Ground-state phase diagram of the Ising model on the ABC-stacked triangular lattice

The infinite ABC-stacked triangular lattice consists of the integer points (x, y, z) with x − y ≡ z mod 3, with metric R² = x² + xy + y² + 4z². Each site has a spin σ = ±1, and H = Σ J σᵢσⱼ + Σ Y σᵢσⱼσₖσₗ, counting each pair once, with couplings labelled by symmetry class. Y acts on every image of the rhombus (2,−1,0), (0,0,0), (3,0,0), (1,1,0) (3 per site).

class | R² | example | pairs per site
1 | 3 | (0,0,0) to (1,1,0) | 3
2 | 5 | (0,0,0) to (1,0,1) | 3

Bound the ground-state energy per site, E₀, for all real J₁, J₂ and Y.

With spatial averages C = ⟨σᵢσⱼ⟩ and U = ⟨σᵢσⱼσₖσₗ⟩, the energy per site is E = 3J₁C₁ + 3J₂C₂ + 3YU. An inequality that holds in every state of a small cluster can be averaged over all the cluster's symmetry images. That makes it a linear constraint on these moments in any configuration, periodic or not. Below, a, b, c, … are the values on a cluster's sites, in order, and brackets give the classes of their pairs.

On the triangle a (0,0,0), b (1,1,0), c (1,0,1) [ab in class 1; ac, bc in 2], ⟨(a+b−c)²⟩ = 3 + 2C₁ − 4C₂ ≥ 1, as the sum is odd, so L₁ = 1 + C₁ − 2C₂ ≥ 0.
On the sites of L₁, (a+b+c)² ≥ 1 gives L₂ = 1 + C₁ + 2C₂ ≥ 0.
On the equilateral triangle a (2,−1,0), b (0,0,0), c (1,1,0) [all pairs in class 1], (a+b+c)² ≥ 1 gives L₃ = 1 + 3C₁ ≥ 0.
On the rhombus a (2,−1,0), b (0,0,0), c (3,0,0), d (1,1,0), add these lines, whose means follow the arrows:
  −(ab + ac + bd + cd) → −4C₁
  2abcd → 2U
Over 2⁴ states the least sum is −2, so L₄ = 1 − 2C₁ + U ≥ 0.
On the sites of L₄, add:
  ab + ac + bd + cd → 4C₁
  2abcd → 2U
Over 2⁴ states the least sum is −2, so L₅ = 1 + 2C₁ + U ≥ 0.
On a (2,−1,0), b (0,0,0), c (1,1,0), d (−1,2,0), e (0,3,0), f (1,0,1), g (0,2,1), add:
  fg − bd → 0, in class 1
  −(af + bf + cf + cg + dg + eg) → −6C₂
  abcd + bcde → 2U
Over 2⁷ states the least sum is −4, so L₆ = 2 − 3C₂ + U ≥ 0.
On the sites of L₆, add:
  fg − bd → 0, in class 1
  af + bf + cf + cg + dg + eg → 6C₂
  abcd + bcde → 2U
Over 2⁷ states the least sum is −4, so L₇ = 2 + 3C₂ + U ≥ 0.
On the sites of L₆, add:
  ab + ac + bc + bd + cd + ce + de + fg → 8C₁
  −(af + bf + cf + cg + dg + eg) → −6C₂
  abcd + bcde → 2U
Over 2⁷ states the least sum is −4, so L₈ = 2 + 4C₁ − 3C₂ + U ≥ 0.
On the sites of L₆, add:
  ab + ac + bc + bd + cd + ce + de + fg → 8C₁
  af + bf + cf + cg + dg + eg → 6C₂
  abcd + bcde → 2U
Over 2⁷ states the least sum is −4, so L₉ = 2 + 4C₁ + 3C₂ + U ≥ 0.
On a cluster of 16 sites, optimized weights (not listed), checked on all 2¹⁶ states, give L₁₀ = 8 + 12C₁ − 15C₂ + 3U ≥ 0.
On a cluster of 16 sites, optimized weights (not listed), checked on all 2¹⁶ states, give L₁₁ = 8 + 12C₁ + 15C₂ + 3U ≥ 0.

These, with the obvious 1 − U ≥ 0, enclose a polytope with 12 vertices. As E is linear, its least value at a vertex bounds E₀ from below.

vertex | k with Lₖ = 0 | C₁ | C₂ | U | E
I | 1, 4, 6 | 1 | 1 | 1 | 3J₁ + 3J₂ + 3Y
II | 2, 4, 7 | 1 | −1 | 1 | 3J₁ − 3J₂ + 3Y
III | 1, 3 | −1/3 | 1/3 | 1 | J₂ + 3Y − J₁
IV | 2, 3 | −1/3 | −1/3 | 1 | 3Y − J₁ − J₂
V | 3, 5, 8 | −1/3 | 1/9 | −1/3 | (J₂ − 3J₁ − 3Y)/3
VI | 4, 5, 6, 8, 10 | 0 | 1/3 | −1 | J₂ − 3Y
VII | 1, 3, 8, 10 | −1/3 | 1/3 | 1/3 | J₂ + Y − J₁
VIII | 2, 3, 9, 11 | −1/3 | −1/3 | 1/3 | Y − J₁ − J₂
IX | 1, 6, 10 | 1/9 | 5/9 | −1/3 | (J₁ + 5J₂ − 3Y)/3
X | 2, 7, 11 | 1/9 | −5/9 | −1/3 | (J₁ − 5J₂ − 3Y)/3
XI | 3, 5, 9 | −1/3 | −1/9 | −1/3 | (−3J₁ − J₂ − 3Y)/3
XII | 4, 5, 7, 9, 11 | 0 | −1/3 | −1 | −J₂ − 3Y

Periodic structures realize these:
I: σ = +1 everywhere.
II: σ = −1 only where z ≡ 0 mod 2 (2-site cell).
III: σ = −1 only where x + z ≡ 0 mod 2 (2-site cell).
IV: σ = −1 only where y ≡ 0 mod 2 (2-site cell).
V: σ = −1 only where y ≡ 0 mod 3 (3-site cell).
VI: σ = −1 only at (0,0,0), with periods (1,0,1), (3,−2,−1), (1,2,−1) (4-site cell).
VII: σ = −1 only where y ≡ 0, 1 mod 4 (4-site cell).
VIII: σ = −1 only where y + 2z ≡ 0, 1 mod 4 (4-site cell).
IX: σ = −1 only where y ≡ 0, 1, 2 mod 6 (6-site cell).
X: σ = −1 only where 2x − y + z ≡ 0, 1, 2 mod 6 (6-site cell).
XI: σ = −1 only where 2x + z ≡ 0, 1, 2 mod 6 (6-site cell).
XII: σ = −1 only at (0,0,0), (3,0,0), (0,1,2), (0,0,3), with periods (4,−2,0), (2,2,0), (2,0,2) (8-site cell).

As all 12 are realized, the bound is always exact. A realized vertex is a ground state wherever no adjacent vertex (in brackets) is lower, for example:
VI: 3J₁ + 2J₂ + 6Y ≥ 0 (I), 6Y ≥ 3J₁ + 2J₂ (V), 4Y ≥ J₁ (VII), J₁ + 2J₂ + 6Y ≥ 0 (IX), J₂ ≤ 0 (XII).
VII: Y ≥ 0 (III), J₂ + 3Y ≤ 0 (V), J₁ ≥ 4Y (VI), 2J₁ + J₂ ≥ 3Y (IX).
VIII: Y ≥ 0 (IV), 2J₁ ≥ J₂ + 3Y (X), J₂ ≥ 3Y (XI), J₁ ≥ 4Y (XII).
IX: 2J₁ + J₂ + 3Y ≥ 0 (I), J₁ + 2J₂ + 6Y ≤ 0 (VI), 3Y ≥ 2J₁ + J₂ (VII).
X: 2J₁ + 3Y ≥ J₂ (II), J₂ + 3Y ≥ 2J₁ (VIII), 2J₂ ≥ J₁ + 6Y (XII).
XI: J₂ ≥ 0 (V), 3Y ≥ J₂ (VIII), 3J₁ ≥ 2J₂ + 6Y (XII).
XII: 3J₁ + 6Y ≥ 2J₂ (II), J₂ ≥ 0 (VI), 4Y ≥ J₁ (VIII), J₁ + 6Y ≥ 2J₂ (X), 2J₂ + 6Y ≥ 3J₁ (XI).

The last table starts from the box in which each moment has its own range, and admits the Lₖ by cluster size. It counts the region's vertices and those that a structure realizes. The searches whose results were kept took 1 s.

inequalities | vertices | realized | relative volume
none | 8 | 2 | 4.63
up to 3 sites | 8 | 4 | 2.06
up to 4 sites | 8 | 4 | 1.04
up to 7 sites | 12 | 10 | 1.005
up to 16 sites | 12 | 12 | 1.000